Weighted clusters for a compass-type model on the J₁–J₂–J₃ square lattice, K = (1, 1, 0.5)

Spins 1/2 with Pauli matrices σ = (X, Y, Z) sit on the infinite J₁–J₂–J₃ square lattice. Its 2D cell has one site (A), and A(1,0) is A shifted by (1,0) cells. Each cell's six bonds form three symmetry classes:
class 1, K₁ = 1: x-bond A–A(1,0); y-bond A–A(0,1) (first neighbours, making a connected net)
class 2, K₂ = 1: x-bond A–A(1,1); y-bond A–A(1,−1) (second neighbours, making separate nets)
class 3, K₃ = 0.5: x-bond A–A(2,0); y-bond A–A(0,2) (third neighbours, making separate nets)
H = Σ K σᵞᵢσᵞⱼ counts each bond once. Here γ is the bond's own axis. Bound the ground-state energy per site, e.

Bounds are rounded outwards (lower ones down, upper ones up). Unless stated otherwise, gaps and percentages come from the printed numbers.

Let k₁, k₂, k₃ be the means of ⟨σᵞσᵞ⟩ over each class. Then e = 2k₁ + 2k₂ + k₃. A symmetry that permutes the bonds' axes permutes X, Y and Z with them, by a rotation that includes time reversal if the permutation is odd. A site's half of its bonds splits by axis into anticommuting sums, with norms (2.5, 2.5) at A. Their squares add, so e ≥ −√(2.5² + 2.5²) ≥ −3.5356.

Any state bounds e from above. These repeat a unit along the given cell vectors, perhaps with commuting or disjoint gates on top, so that interval arithmetic can evaluate them on the infinite lattice.
optimized unit | repeated by | e ≤
13 unentangled spins | (4,−1) (1,3) | −1.5796
13 spins with 78 commuting gates exp(−iθSᶻSᶻ), one a bond, in local axes | (4,−1) (1,3) | −1.6752
one 13-site cluster | (4,−1) (1,3) | −1.6389
one 13-site cluster joined by three 4-site gates | (4,−1) (1,3) | −1.6715

For Anderson's cluster bound, spread one cell's total couplings, 2 for k₁, 2 for k₂ and 1 for k₃, over the matching terms in a cluster, to make an operator W. Averaged over its symmetry copies, ⟨W⟩ = e in the ground state, so e ≥ λ for its lowest eigenvalue λ. The weights can be tuned, and other terms added with weights that cancel over equivalent places, since neither changes that average. These are five of 38 clusters tried with tuned weights, each the best trade-off of bound and simplicity in its size range, except III, picked as a weaker contrast:
I, a tetrahedron with two of its 20 neighbours: A, A(1,0), A(−1,0), A(0,−1), A(−1,−1), A(−1,1)
II, a class-2 bond with six of its 16 neighbours: A, A(1,1), A(1,0), A(0,1), A(−1,0), A(2,1), A(0,−1), A(1,2)
III, a tetrahedron with four of its 21 neighbours: A, A(2,0), A(1,1), A(1,−1), A(0,1), A(0,−1), A(2,1), A(2,−1)
IV, a triangle with eight of its 20 neighbours: A, A(1,0), A(−1,0), A(0,1), A(0,−1), A(1,−1), A(−1,1), A(1,1), A(−1,−1), A(0,2), A(0,−2)
V, A with its twelve neighbours: A, A(1,0), A(−1,0), A(0,1), A(0,−1), A(1,1), A(1,−1), A(−1,1), A(−1,−1), A(2,0), A(−2,0), A(0,2), A(0,−2)

The table has certified lower bounds on e, with the number of free weights in brackets. The gap is from a row's best bound to the best trial state's energy, relative to that energy's magnitude, 1.6752.
cluster | sites | bonds by class | equal weights | tuned weights | added pair terms | added four-site terms | gap | seconds
I | 6 | 6+4+2 | −2.5386 | −2.1986 (9) | −2.1709 (30) | −2.1247 (132) | 27% | 0.4
II | 8 | 8+8+4 | −2.1236 | −2.0371 (8) | −1.9995 (24) | not run | 19% | 0.5
III | 8 | 8+4+6 | −2.2500 | −2.2432 (2) | −2.1126 (6) | −2.1044 (12) | 26% | 0.5
IV | 11 | 14+12+8 | −2.0378 | −1.9545 (15) | −1.9135 (60) | not run | 14% | 9
V | 13 | 16+16+10 | −2.0259 | −1.9065 (8) | −1.8872 (33) | not run | 13% | 37
On V, tuned weights close 34% of the gap from −2.0259 and added pair terms 5.5%.

Number the sites of V from 1 to 13. Each row's terms share its weight evenly.
for | terms | equal weight | mean in a ground state of that W | tuned weight
k₁ | 1–2, 1–3, 1–4, 1–5 | 0.5 | −0.037 | 0.64
k₁ | 2–6, 3–9, 4–8, 5–7 | 0.5 | −0.412 | 0.502
k₁ | 2–7, 3–8, 4–6, 5–9 | 0.5 | −0.124 | 0.534
k₁ | 2–10, 3–11, 4–12, 5–13 | 0.5 | −0.461 | 0.324
k₂ | 1–6, 1–7, 1–8, 1–9 | 0.5 | −0.480 | 1.106
k₂ | 2–4, 2–5, 3–4, 3–5 | 0.5 | −0.586 | 0.125
k₂ | 6–10, 7–13, 8–12, 9–11 | 0.5 | −0.562 | 0.469
k₂ | 6–12, 7–10, 8–11, 9–13 | 0.5 | −0.718 | 0.3
k₃ | 1–10, 1–11, 1–12, 1–13 | 0.4 | −0.326 | 0.333
k₃ | 2–3, 4–5 | 0.2 | −0.566 | 0.1
k₃ | 6–7, 6–8, 7–9, 8–9 | 0.4 | −0.228 | 0.567
Equal weights let k₁ be −0.461 on 2–10 but −0.037 on the equivalent 1–2. Tuning gives these two terms the weights 0.081 and 0.16, and both means become −0.202 in a mixture of the tuned W's lowest states. With these rounded weights, interval Cholesky factorization proves W ≥ −1.9066, so e ≥ −1.9066. The table's −1.9065 comes from a separate certificate, with the weights tuned to seven decimals.

That optimum still tells apart operators that the lattice makes equivalent. Added terms equalize the sets (a), (b) and (c) in turn, each the best of up to four tried, using nine of the 25 further free weights.
set | added terms | mean just before its turn | weight
(a) | X₁X₇, X₁X₈, Y₁Y₆, Y₁Y₉ | 0.388 | −0.12
(a) | X₃X₅, X₂X₄, Y₃Y₄, Y₂Y₅ | 0.413 | −0.15
(a) | X₆X₁₀, X₉X₁₁, Y₈Y₁₂, Y₇Y₁₃ | 0.473 | 0.37
(a) | X₉X₁₃, X₆X₁₂, Y₇Y₁₀, Y₈Y₁₁ | 0.362 | −0.1
(b) | Z₁Z₆, Z₁Z₇, Z₁Z₈, Z₁Z₉ | 0.122 | −0.05
(b) | Z₃Z₄, Z₃Z₅, Z₂Z₄, Z₂Z₅ | 0.180 | 0.13
(b) | Z₆Z₁₀, Z₈Z₁₂, Z₉Z₁₁, Z₇Z₁₃ | 0.123 | −0.15
(b) | Z₇Z₁₀, Z₉Z₁₃, Z₈Z₁₁, Z₆Z₁₂ | 0.156 | 0.07
(c) | X₁X₄, X₁X₅, Y₁Y₂, Y₁Y₃ | 0.106 | −0.12
(c) | X₂X₆, X₃X₉, Y₅Y₇, Y₄Y₈ | 0.141 | 0.2
(c) | X₃X₈, X₂X₇, Y₄Y₆, Y₅Y₉ | 0.104 | −0.06
(c) | X₄X₁₂, X₅X₁₃, Y₂Y₁₀, Y₃Y₁₁ | 0.115 | −0.02
The eleven earlier weights are now 0.92, 0.4, 0.39, 0.29, 1.26, 0.23, 0.35, 0.16, 0.65, 0.04, 0.31. With this rounding, W ≥ −1.8896, so e ≥ −1.8896, a gain of 0.017. With unrounded weights, the three steps bring 45%, 35% and 20% of the gain. The table's −1.8872 comes from a separate certificate, with all 33 free weights tuned to seven decimals.

The best lower bound is the table's entry for V with added pair terms, whose certificate isn't printed. So −1.8872 ≤ e ≤ −1.6752, which is 0.0956 to 0.3076 below the unentangled state's −1.5796. Diagonalizing 16 sites with periods (3,2) (2,−4) gives an uncertified −1.6606, which the upper bound rules out for the infinite lattice.
uncertified mean | optimum of cluster V | best trial state | difference × coefficient in e
k₁ | −0.2103 | −0.2576 | −0.0946
k₂ | −0.5614 | −0.5005 | 0.1218
k₃ | −0.3437 | −0.1590 | 0.1847
The last column adds up to 0.2119, which differs from cluster V's gap of 0.2120 owing to rounding.

Retuning cluster IV, without added terms, at other values of K₃ gives these bounds, beside its uncertified means:
K₃ | e ≥ | k₁ | k₂ | k₃
−0.1 | −2.3634 | −0.56 | −0.57 | 0.52
0.1 | −2.1612 | −0.55 | −0.58 | 0.49
0.3 | −1.9778 | −0.54 | −0.58 | 0.42
0.7 | −2.1409 | −0.14 | −0.58 | −0.50
0.9 | −2.3512 | −0.11 | −0.57 | −0.55
1.3 | −2.8076 | −0.08 | −0.56 | −0.59
Used as a trial state at another K₃, the original ground state has energy e + (2k₃)(K₃ − 0.5), which can't be below that row's bound. Since e ≤ −1.6752, K₃ = 1.3 gives k₃ ≥ (−2.8076 + 1.6752)/1.6 ≥ −0.708 and K₃ = −0.1 gives k₃ ≤ (−2.3634 + 1.6752)/(−1.2) ≤ 0.574.